Hydrogen at the focus of a hard spheroid

Let r₁ and r₂ be the distances from z = −0.5 and z = 0.5 on the axis. An electron is kept to r₁ + r₂ < 3, with ψ = 0 on the boundary and H = −½∇² − 1/r₂, in atomic units. Enclose E, the lowest level with L_z = 0, in the 3D continuum.

Bounds are rounded outwards (lower ones down, upper ones up), as are the least and greatest ratios before they are added. Gaps come from the printed numbers.

Removing the wall gives E ≥ −1/2. The ball of radius 1 about the nucleus fits inside, so a local-energy bound in it gives E ≤ 2.374. The ball of radius 2 contains the cavity, so a local-energy bound in it gives E ≥ −0.1251.

With ξ, η = (r₁ ± r₂) and ψ = f(ξ)g(η), 2r₁r₂(H − ε)ψ/ψ = α(ξ) + β(η), where
  αf = (1 − ξ²)f″ − 2ξf′ − (½εξ² + ξ)f,
  βg = (η² − 1)g″ + 2ηg′ + (½εη² − η)g.
For positive f and g that vanish at the wall, min α + min β ≥ 0 proves E ≥ ε, and max α + max β ≤ 0 proves E ≤ ε, since (H − ε)ψ/ψ then has one sign (Barta). Put ξ = 1 + 2t in f and η = 1 − 2t in g, with derivatives in t from now on. When a quotient's numerator and denominator are expanded in t^j(1 − t)^(n − j), it is a weighted mean of the ratios of their coefficients.

At ε = 0.71:
  αf = −(t + t²)f″ − (1 + 2t)f′ − (1.355 + 3.42t + 1.42t²)f, and a finite α needs f″(1) = −(3/2)f′(1),
  f = (1 − t)(28 − 11t − 2t² + t³) = 28 − 39t + 9t² + 3t³ − t⁴,
  α = (1.06 + 0.145t + 0.57t² + 1.105t³ − 0.58t⁴ − 1.42t⁵)/(28 − 11t − 2t² + t³),
  with ratios 1.06/28 ≈ 0.03786, 5.445/129 ≈ 0.04221, 11.75/234 ≈ 0.05021, 14.285/209 ≈ 0.06835, 9.22/92 ≈ 0.10022, 0.88/16 ≈ 0.05500.
  βg = −(t − t²)g″ − (1 − 2t)g′ − (0.645 − 0.58t − 1.42t²)g,
  g = 59 − 36t − 5t² + 6t³ − t⁴,
  β = (−2.055 + 5.44t − 17.875t² + 30.11t³ − 22.975t⁴ + 7.94t⁵ − 1.42t⁶)/(59 − 36t − 5t² + 6t³ − t⁴),
  with ratios −2.055/59 ≈ −0.03483, −6.89/318 ≈ −0.02167, −21.5/700 ≈ −0.03071, −28.09/806 ≈ −0.03485, −16.32/512 ≈ −0.03188, −4.31/170 ≈ −0.02535, −0.835/23 ≈ −0.03630.
Since 0.0378 − 0.0364 > 0, E ≥ 0.71.

At ε = 0.77:
  αf = −(t + t²)f″ − (1 + 2t)f′ − (1.385 + 3.54t + 1.54t²)f,
  f = (1 − t)(21 − 8t − 2t² + t³) = 21 − 29t + 6t² + 3t³ − t⁴,
  α = (−0.085 − 0.26t − 1.25t² − 1.985t³ − 0.46t⁴ − 1.54t⁵)/(21 − 8t − 2t² + t³),
  with ratios −0.085/21 ≈ −0.0040, −0.685/97 ≈ −0.0071, −3.14/176 ≈ −0.0178, −8.145/157 ≈ −0.0519, −9.645/69 ≈ −0.1398, −5.58/12 ≈ −0.4650.
  βg = −(t − t²)g″ − (1 − 2t)g′ − (0.615 − 0.46t − 1.54t²)g,
  g = 13 − 8t − t² + t³,
  β = (0.005 − 1.1t + 1.955t² − 1.395t³ − 1.08t⁴ + 1.54t⁵)/(13 − 8t − t² + t³),
  with ratios 0.005/13 ≈ 0.0004, −1.075/57 ≈ −0.0189, −2.395/97 ≈ −0.0247, −2.08/80 ≈ −0.0260, −2.38/32 ≈ −0.0744, −0.075/5 ≈ −0.0150.
Since −0.004 + 0.001 < 0, E ≤ 0.77.

Polynomials fitted to flatten α and β do better, and are checked exactly. Numerical solutions guide the fits and each ε. The ranges are taken at ε ≈ E, and gaps are relative to the rise 1.23 above the free level.
degree | range of α | range of β | lower | upper | relative gap | seconds
2 | 0.74 | 0.082 | 0.64 | 1.57 | 0.76 | 0.09
3 | 0.24 | 0.0051 | 0.57 | 1.05 | 0.39 | 0.2
4 | 0.0094 | 4.8e-4 | 0.721 | 0.734 | 0.011 | 0.2
6 | 4.5e-5 | 1.1e-6 | 0.726742 | 0.726795 | 4.3e-5 | 0.1
8 | 9.1e-8 | 1.3e-9 | 0.72676907 | 0.72676918 | 8.9e-8 | 0.2
α and β approach the separation constants 0.02746 and −0.02746 (uncertified).

Scaling the wall and both foci together:
focus's z | lower | upper
0.35 | 2.58665 | 2.58666
0.45 | 1.12589 | 1.12590
0.5 | 0.72676 | 0.72677
0.7 | −0.03477 | −0.03476